9 repelling beads joined by 15 springs

Classical beads a to i move in a plane. Each of the springs ab, ad, bc, bg, bh, cd, ch, ci, de, di, ef, fg, fh, fi, hi has the energy r²/2, and each of the 36 pairs of beads adds −ln r, r being their distance. Springs can cross. Enclose the lowest energy E₀.

Bounds are rounded outwards (lower ones down, upper ones up), the best c down, and energies in other dimensions up. Unless stated otherwise, gaps come from the printed bounds.

For any w > 0, −ln r ≥ m(w) − wr²/2 with m = (1 + ln w)/2, and equality at w = 1/r². Giving each pair a weight w leaves Σ m(w) plus a quadratic form in the positions, with the matrix Ω = L − L(w), where L is the springs' graph Laplacian and L(w) that of the weights. So Ω ⪰ 0 proves E₀ ≥ Σ m(w).

Equal weights. The degrees are 2, 4, 4, 4, 2, 4, 2, 4, 4, and det(λ − L) = λ(λ − 2)(λ − 6)(λ³ − 11λ² + 36λ − 33)². Its lowest nonzero root, 1.5395, must cover the eigenvalue 9w of L(w), so w = 0.171 (rounded down) and E₀ ≥ −13.79.

Paths. There are 15, 18, 3 pairs at graph distances D = 1, 2, 3. Try w = c/D². By Cauchy–Schwarz a pair's r² is at most D times the sum of r² along a shortest path, so it loads each spring there by c/D, shared equally among such paths. The loads, divided by c, are
ab ad bg de ef fg: 1 + 3/2 + 1/3 = 2.8333
bc bh cd di fh fi: 1 + (5/2)/2 + (1/2)/3 = 2.4167
ch ci hi: 1 + 1/2 = 1.5
Loads up to 1 keep Ω ⪰ 0, so c ≈ 0.3529. The unrounded c gives m ≈ −0.0207, −0.7139, −1.1193 and E₀ ≥ −16.52. Testing Ω directly allows c = 0.4862, for −10.76.

Free weights. E is convex in the Gram matrix of the beads, so its minimum in 8 dimensions is easy to find, and its unrounded distances give the best w, here rounded down.
pairs | D | r | w | m | r in 2D
ab ad bg de ef fg | 1 | 1.789 | 0.312 | −0.0824 | 1.93
bc bh cd di fh fi | 1 | 1.461 | 0.468 | 0.1204 | 1.27
ch ci hi | 1 | 1.154 | 0.75 | 0.3562 | 1.13
ac ei gh | 2 | 1.989 | 0.252 | −0.1892 | 1.54
ae ag eg | 2 | 3.280 | 0.0929 | −0.6881 | 3.80
ah ai ce cg eh gi | 2 | 2.782 | 0.129 | −0.5240 | 2.58
bd bf df | 2 | 2.237 | 0.199 | −0.3072 | 2.54
bi cf dh | 2 | 2.172 | 0.212 | −0.2756 | 2.12
af be dg | 3 | 3.246 | 0.0949 | −0.6775 | 3.66
Ω has the diagonal 0.585, 1.735, 0.842, 1.735, 0.585, 1.735, 0.585, 0.842, 0.842, and exact elimination finds only the positive pivots 0.585, 0.926, 0.673, 0.298, 0.05, 0.05, 0.005, 0.01. So E₀ ≥ −8.27. Weights of 14 digits (<0.01 s) give −8.24, and with the best of 150 descents in 2D,
−8.24 ≤ E₀ ≤ −7.70.

Relative to the spring energy, which the virial theorem fixes at 18, the gap is 34% with equal weights, 49% with paths, 17% with the best c and 3.0% with free weights. The relaxed optimum spans 3 dimensions (numerically), with Σx² = 8.55, 8.55, 3.72 along its principal axes. The trial has Σx² = 11.1, 11.1. Of the gap, from unrounded values, 3.5% is the quadratic form Ω, and the tangents lose 96.5%, led by the rows of ac (31.1%), bc (19.1%) and ae (13.2%). The best energies found in 1D (0.04) and in 3D (−8.23) obey the same bound.